Five particles of charge −1 and one of charge 2 in a parabolic dot, at coupling 0.02

In the 3D continuum and in oscillator units, H = Σ (pᵢ² + rᵢ²)/2 + 0.02Σ qᵢqⱼ/rᵢⱼ, with each pair counted once, q = −1 for five particles and q = 2 for one, and no exchange symmetry imposed. Bound the lowest energy E.

Final and intermediate bounds are rounded outwards (lower ones down, upper ones up). Gaps come from the printed numbers.

1. Hall and Post's identity. Σ pᵢ² = ((Σ pᵢ)² + Σ (pᵢ − pⱼ)²)/6, and the same holds for positions. A pair has r = rᵢⱼ, −i∇ = (pᵢ − pⱼ)/2 and g = 3qᵢqⱼ times the coupling. H is the centre of mass, at 3/2, plus 1/3 of a sum over pairs of h = −∇² + r²/4 + g/r, with g = 0.06 for ten −− pairs and −0.12 for five +− pairs. Replacing each h by its lowest level bounds E from below. That is an s level, so only s levels count here. At g = 0 the first two are 3/2 and 7/2. In the first, ⟨1/r⟩ = √(2/π), which is between 0.79788 and 0.79789, ⟨r⟩ is twice that, and 1/r has the variance 1 − 2/π < 0.3634.

2. Shared kinetic energy and Bazley. An attraction can take a share t of the kinetic energy, which makes a hydrogen atom at −g²/(4t) and leaves an oscillator scaled by √(1 − t). By Cauchy–Schwarz, a repulsion lifts the lowest level by at least g/⟨r⟩, up to the next s level (Bazley).
g = 0.06: h ≥ 1.5 + min(0.06/(2·0.79789), 2) ≥ 1.537599
g = −0.12: h ≥ 1.5·√0.93 − 0.12²/(4·0.07) ≥ 1.395119
So E ≥ 3/2 + (10/3)·1.537599 + (5/3)·1.395119 ≥ 8.95052.

3. Temple's inequality. In the ground state at g = 0, h has the mean 3/2 + g√(2/π) and the variance g²(1 − 2/π). If the mean is below the second s level, the lowest is at least mean − variance/(second − mean). A repulsion only raises levels, and for an attraction, Weyl's inequality bounds the second s level by the oscillator's second plus the atom's first.
g = 0.06: the second s level is at least 3.5, and the mean is between 1.547873 and 1.547874, so h ≥ 1.547873 − 0.3634·0.06²/(3.5 − 1.547874) ≥ 1.547202.
g = −0.12: the second s level is at least 3.5·√0.955 − 0.12²/(4·0.045) ≥ 3.340, and the mean is between 1.404253 and 1.404254, so h ≥ 1.404253 − 0.3634·0.12²/(3.340 − 1.404254) ≥ 1.401549.
So E ≥ 3/2 + (10/3)·1.547202 + (5/3)·1.401549 ≥ 8.99325.

4. A squeezed Gaussian. Any state's mean energy bounds E from above. Take the ground state without charges, and multiply the variance of each relative (Jacobi) mode by some u, which makes its energy 0.75(u + 1/u). A pair whose variance is multiplied by s has ⟨1/r⟩ = √(2/π)/√s. A like pair has its group's factor. The variance of a +− pair comes from each particle's offset from its group's centre, with the share (n − 1)/(2n) for a group of n, and the rest from the centres' separation. Take u = 1.01 for the four modes within the negative charges and 0.97 for the motion of one sign against the other. A +− pair's variance is then multiplied by 0.4·1.01 + 0.6·0.97 = 0.986.
The relative oscillators give 0.75·(4·(1.01 + 1/1.01) + 0.97 + 1/0.97) ≤ 7.500993, and the charges 0.02·√(2/π)·(10/√1.01 − 10/√0.986) ≤ −0.001920. So E ≤ 3/2 + 7.500993 − 0.001920 ≤ 8.99908.

Result: 8.99325 ≤ E ≤ 8.99908. Relative to the attraction in the free ground state, 5·0.04·√(2/π) ≈ 0.160, the gaps are 30.35% (shared kinetic energy and Bazley) and 3.6% (Temple). So the charges lower the energy from 9.

Second case. H = Σ (pᵢ² + rᵢ²)/2 + 0.04Σ qᵢqⱼ/rᵢⱼ, with each pair counted once, q = −1 for five particles and q = 2 for one, and no exchange symmetry imposed.

1. Hall and Post's identity. H is the centre of mass, at 3/2, plus 1/3 of a sum over pairs of h = −∇² + r²/4 + g/r, with g = 0.12 for ten −− pairs and −0.24 for five +− pairs.

2. Shared kinetic energy and Bazley.
g = 0.12: h ≥ 1.5 + min(0.12/(2·0.79789), 2) ≥ 1.575198
g = −0.24: h ≥ 1.5·√0.87 − 0.24²/(4·0.13) ≥ 1.288337
So E ≥ 3/2 + (10/3)·1.575198 + (5/3)·1.288337 ≥ 8.89788.

3. Temple's inequality.
g = 0.12: the second s level is at least 3.5, and the mean is between 1.595746 and 1.595747, so h ≥ 1.595746 − 0.3634·0.12²/(3.5 − 1.595747) ≥ 1.592997.
g = −0.24: the second s level is at least 3.5·√0.91 − 0.24²/(4·0.09) ≥ 3.178, and the mean is between 1.308507 and 1.308508, so h ≥ 1.308507 − 0.3634·0.24²/(3.178 − 1.308508) ≥ 1.297310.
So E ≥ 3/2 + (10/3)·1.592997 + (5/3)·1.297310 ≥ 8.97217.

4. A squeezed Gaussian. Take u = 1.015 for the four modes within the negative charges and 0.94 for the motion of one sign against the other. A +− pair's variance is then multiplied by 0.4·1.015 + 0.6·0.94 = 0.97.
The relative oscillators give 0.75·(4·(1.015 + 1/1.015) + 0.94 + 1/0.94) ≤ 7.503538, and the charges 0.04·√(2/π)·(10/√1.015 − 10/√0.97) ≤ −0.007264. So E ≤ 3/2 + 7.503538 − 0.007264 ≤ 8.99628.

Result: 8.97217 ≤ E ≤ 8.99628. Relative to the attraction in the free ground state, 5·0.08·√(2/π) ≈ 0.319, the gaps are 30.8% (shared kinetic energy and Bazley) and 7.6% (Temple). So the charges lower the energy from 9.

Third case. H = Σ (pᵢ² + rᵢ²)/2 + 0.08Σ qᵢqⱼ/rᵢⱼ, with each pair counted once, q = −1 for five particles and q = 2 for one, and no exchange symmetry imposed.

1. Hall and Post's identity. H is the centre of mass, at 3/2, plus 1/3 of a sum over pairs of h = −∇² + r²/4 + g/r, with g = 0.24 for ten −− pairs and −0.48 for five +− pairs.

2. Shared kinetic energy and Bazley.
g = 0.24: h ≥ 1.5 + min(0.24/(2·0.79789), 2) ≥ 1.65039
g = −0.48: h ≥ 1.5·√0.74 − 0.48²/(4·0.26) ≥ 1.06881
So E ≥ 3/2 + (10/3)·1.65039 + (5/3)·1.06881 ≥ 8.7826.

3. Temple's inequality.
g = 0.24: the second s level is at least 3.5, and the mean is between 1.69149 and 1.69150, so h ≥ 1.69149 − 0.3634·0.24²/(3.5 − 1.69150) ≥ 1.67991.
g = −0.48: the second s level is at least 3.5·√0.83 − 0.48²/(4·0.17) ≥ 2.849, and the mean is between 1.11701 and 1.11702, so h ≥ 1.11701 − 0.3634·0.48²/(2.849 − 1.11702) ≥ 1.06866, and step 2's value stays.
So E ≥ 3/2 + (10/3)·1.67991 + (5/3)·1.06881 ≥ 8.8810.

4. A squeezed Gaussian. Take u = 1.03 for the four modes within the negative charges and 0.9 for the motion of one sign against the other. A +− pair's variance is then multiplied by 0.4·1.03 + 0.6·0.9 = 0.952.
The relative oscillators give 0.75·(4·(1.03 + 1/1.03) + 0.9 + 1/0.9) ≤ 7.51096, and the charges 0.08·√(2/π)·(10/√1.03 − 10/√0.952) ≤ −0.02525. So E ≤ 3/2 + 7.51096 − 0.02525 ≤ 8.9858.

Result: 8.8810 ≤ E ≤ 8.9858. Relative to the attraction in the free ground state, 5·0.16·√(2/π) ≈ 0.638, the gaps are 31.8% (shared kinetic energy and Bazley) and 16.4% (Temple). So the charges lower the energy from 9.